Randomly cut springs in a harmonic bcc lattice: the zero-point energy

Atoms of mass 1 (A) and 1/2 (B) on an infinite bcc lattice with A atoms at the corners of cubes and B atoms at their centres move in three dimensions. A spring along the unit vector d costs ½K(d·(x_i − x_j))², with K = 4 to first neighbours (4 springs per atom) and K = 1 to second neighbours (3 springs per atom). Independently, with probability 3/4, each spring is removed.
Bound the quantum ground-state energy per atom, e, with ħ = 1.

Bounds and ranges, including those in percent, are rounded outwards (lower ends down, upper ends up). Gaps and other percentages come from the printed bounds.

Let ξ = 1 or 0 be the factor on a spring's stiffness, so that ξ_k = ⟨ξᵏ⟩ = 1/4 for every k ≥ 1. With D the force-constant matrix in mass-weighted coordinates, e = ½ tr √D per atom. This is 6.1849 to 6.1865 if every ξ = 1, and 0 if every ξ = 0. It is jointly concave in the ξ's and, as a trace norm, jointly convex in their square roots. By Jensen's inequality, the uniform crystal with ξ = 1/4 gives e ≤ 3.094, and that with ξ = 1/16 = ⟨√ξ⟩² gives e ≥ 1.546. The latter is also the energy of two pure domains, up to rounding.

At most μ₀ = 7/4 modes per atom can have ω > 0. The moments μ_k = tr Dᵏ per atom are sums over closed walks on the springs. Staying on one has the weight K(1/m_i + 1/m_j), and stepping to another at the same atom ±K/m times the cosine of their angle. Using one spring j times brings a factor ξ_j:
μ₁ = 57ξ₁ = 57/4
μ₂ = 606ξ₂ + (2605/3)ξ₁² = 9877/48
μ₃ = 7020ξ₃ + 26850ξ₁ξ₂ + 9568ξ₁³ = 28661/8
μ₄ = 83352ξ₄ + 408880ξ₁ξ₃ + (5450089/27)ξ₂² + (16212418/27)ξ₁²ξ₂ + (1609984/27)ξ₁⁴ = 19763729/288

Now 2e sums ω over the modes, and μ_k sums ω²ᵏ. By Hölder's inequality, e ≤ ½√(μ₀μ₁) ≤ 2.497 and e ≥ ½√(μ₁³/μ₂) ≥ 1.874. Polynomials that are nonnegative for ω ≥ 0 and have no odd power beyond ω, summed over the modes, do better:
(ω − 2)²(ω − 4.5)²(ω² + 13ω + 51.25) = ω⁶ − 57.5ω⁴ + 1647.8125ω² − 4943.25ω + 4151.25 ≥ 0, so 9886.5e ≤ 4151.25μ₀ + 1647.8125μ₁ − 57.5μ₂ + μ₃, or e ≤ 2.276.
ω(ω − 3)²(ω − 5)²(79ω³ + 1264ω² + 7201ω + 15360) = 79ω⁸ − 5597ω⁶ + 145549ω⁴ − 2066175ω² + 3456000ω ≥ 0, so 6912000e ≥ 2066175μ₁ − 145549μ₂ + 5597μ₃ − 79μ₄, or e ≥ 2.043.

Such polynomials with n double roots need the moments up to μ_2n, and the best roots are Gauss nodes. The moments are exact, from an expansion in the fluctuations of ξ with the listed number of terms.
n | μ_2n/μ_(2n−1) | terms | e ≥ | e ≤ | gap/upper bound | seconds from n − 1 to n
2 | 19.2 | 12024 | 2.062 | 2.269 | 9.1% | 0.02
3 | 21.5 | 322152 | 2.146 | 2.232 | 3.9% | 0.6
In all, 2.146 ≤ e ≤ 2.232.

The random mixture lies 38.7% to 44.4% above two pure domains. At other probabilities, with n = 3:
probability | μ₁ | μ₂ | e ≥ | e ≤ | excess over domains
0.1 | 51.3 | 1248.75 | 5.763 | 5.824 | 3.5% to 4.7%
0.25 | 42.75 | 942.9375 | 5.119 | 5.219 | 10.3% to 12.6%
0.5 | 28.5 | 6241/12 | 3.827 | 4.038 | 23.7% to 30.6%
0.9 | 5.7 | 4157/60 | 0.9129 | 0.9273 | 47.5% to 50.0%